Lowest level of an octomino with repulsive and attractive walls

· A · · ·
B C D E F
· G H · ·

In the union of these 8 unit squares, a particle has the energy ∫|∇ψ|² + ∮αψ², so that ∂ψ/∂n + αψ = 0 on the boundary. Here α = −2 along the top of DEF; and α = 1 on every other wall. Bound the lowest eigenvalue λ, in the continuum, and decide its sign. Also bound s = ∫ψ² over the wall with α = −2, for the normalized ground state.

Bounds are rounded outwards (lower ones down, upper ones up). Gaps and the bounds on s come from the printed numbers.

A constant ψ gives λ ≤ (1×13 − 2×3)/8 = 7/8. Along a straight run of squares, the energy per unit probability is at least the lowest level of an interval with the same length and end coefficients.

direction | runs | length | α at the ends | level ≥
along x | A | 1 | 1, 1 | 1.707
along x | BCDEF | 5 | 1, 1 | 0.208
along x | GH | 2 | 1, 1 | 0.740
along y | ACG | 3 | 1, 1 | 0.434
along y | B | 1 | 1, 1 | 1.707
along y | DH | 2 | −2, 1 | −4.002
along y | E, F | 1 | −2, 1 | −4.096

No square's two runs are cheaper than E's, so slicing gives λ ≥ −3.888.

From above, try a piecewise bilinear ψ with these corner values:

 ·  0  0  ·  ·  ·
 0  0  3 16 20 12
 0  0  1  2  3  2
 ·  0  0  0  ·  ·

Summed over A to H, ∫|∇ψ|² = (36 + 0 + 34 + 822 + 1488 + 1264 + 4 + 16)/6 = 1832/3 and ∫ψ² = (36 + 0 + 52 + 1464 + 4524 + 3700 + 4 + 28)/36 = 2452/9. The integral of ψ² is 691 where α = −2 and 223/3 where α = 1. So λ ≤ −6273/2452 ≤ −2.558.

Hersch's method gives each shared edge its own number p, and adds p∫ψ² over that edge to the energy on one side and −p∫ψ² on the other, which changes nothing in total. Each square then separates into intervals with these Robin coefficients at their ends (α at walls), and λ is at least the lowest square's level. The table gives each interval's two coefficients and its ground state, with rounded constants and coordinates measured within the square, and adds up the exact levels, each rounded down.

square | x ends: ground state | y ends: ground state | level ≥
A | (1, 1): cos(1.31x − 0.65) | (−2.27, 1): cosh(2.29(1−y) + 0.47) | 1.707 − 5.237 = −3.530
B | (1, −2.27): cosh(2.29x + 0.47) | (1, 1): cos(1.31y − 0.65) | −5.237 + 1.707 = −3.530
C | (2.27, −2.54): cosh(2.54x + 1.4) | (1.75, 2.27): cos(1.72y − 0.79) | −6.461 + 2.950 = −3.511
D | (2.54, −0.5): sin(0.673x + 0.26) | (2.21, −2): sinh(2.00y + 1.5) | 0.452 − 3.986 = −3.534
E | (0.5, 0.13): cos(0.755x − 0.58) | (1, −2): cosh(2.02y + 0.54) | 0.570 − 4.096 = −3.526
F | (−0.13, 1): cos(0.754x + 0.17) | (1, −2): cosh(2.02y + 0.54) | 0.568 − 4.096 = −3.528
G | (1, −0.69): sinh(0.587x + 0.67) | (1, −1.75): cosh(1.78y + 0.64) | −0.346 − 3.163 = −3.509
H | (0.69, 1): cos(1.21x − 0.52) | (1, −2.21): cosh(2.23y + 0.48) | 1.462 − 4.971 = −3.509

Hence λ ≥ −3.534, set by D. Subdividing tightens this. Each row below uses the optimal p on its grid for the lower bound, and Rayleigh–Ritz with piecewise biquadratic functions for the upper one. The best trial state's kinetic energy is 4.10. Graded parts grow as 1:3:5:… from both ends.

parts per side | numbers p | functions | lower | upper | gap/kinetic energy | time
1 | 8 | 49 | −3.528 | −3.423 | 2.6% | 8 ms
2 equal | 48 | 161 | −3.513 | −3.484 | 0.71% | 20 ms
4 graded | 224 | 577 | −3.5005 | −3.4935 | 0.17% | 30 ms
8 graded | 960 | 2177 | −3.4970 | −3.4952 | 0.044% | 0.1 s
16 graded | 3968 | 8449 | −3.49591 | −3.49549 | 0.010% | 0.5 s

The attraction pulls λ below zero, which the bilinear trial state is the first to prove.

If α = −2 is changed to β, the old ground state shows that the new level is at most −3.49549 + (β + 2)s.

β | lower | upper | hence
−3 | −8.4317 | −8.4308 | s ≤ 4.94
−2.2 | −4.3242 | −4.3234 | s ≤ 4.15
−1.8 | −2.7449 | −2.7441 | s ≥ 3.75
−1 | −0.45558 | −0.45485 | s ≥ 3.03

The best biquadratic trial state has s = 3.95.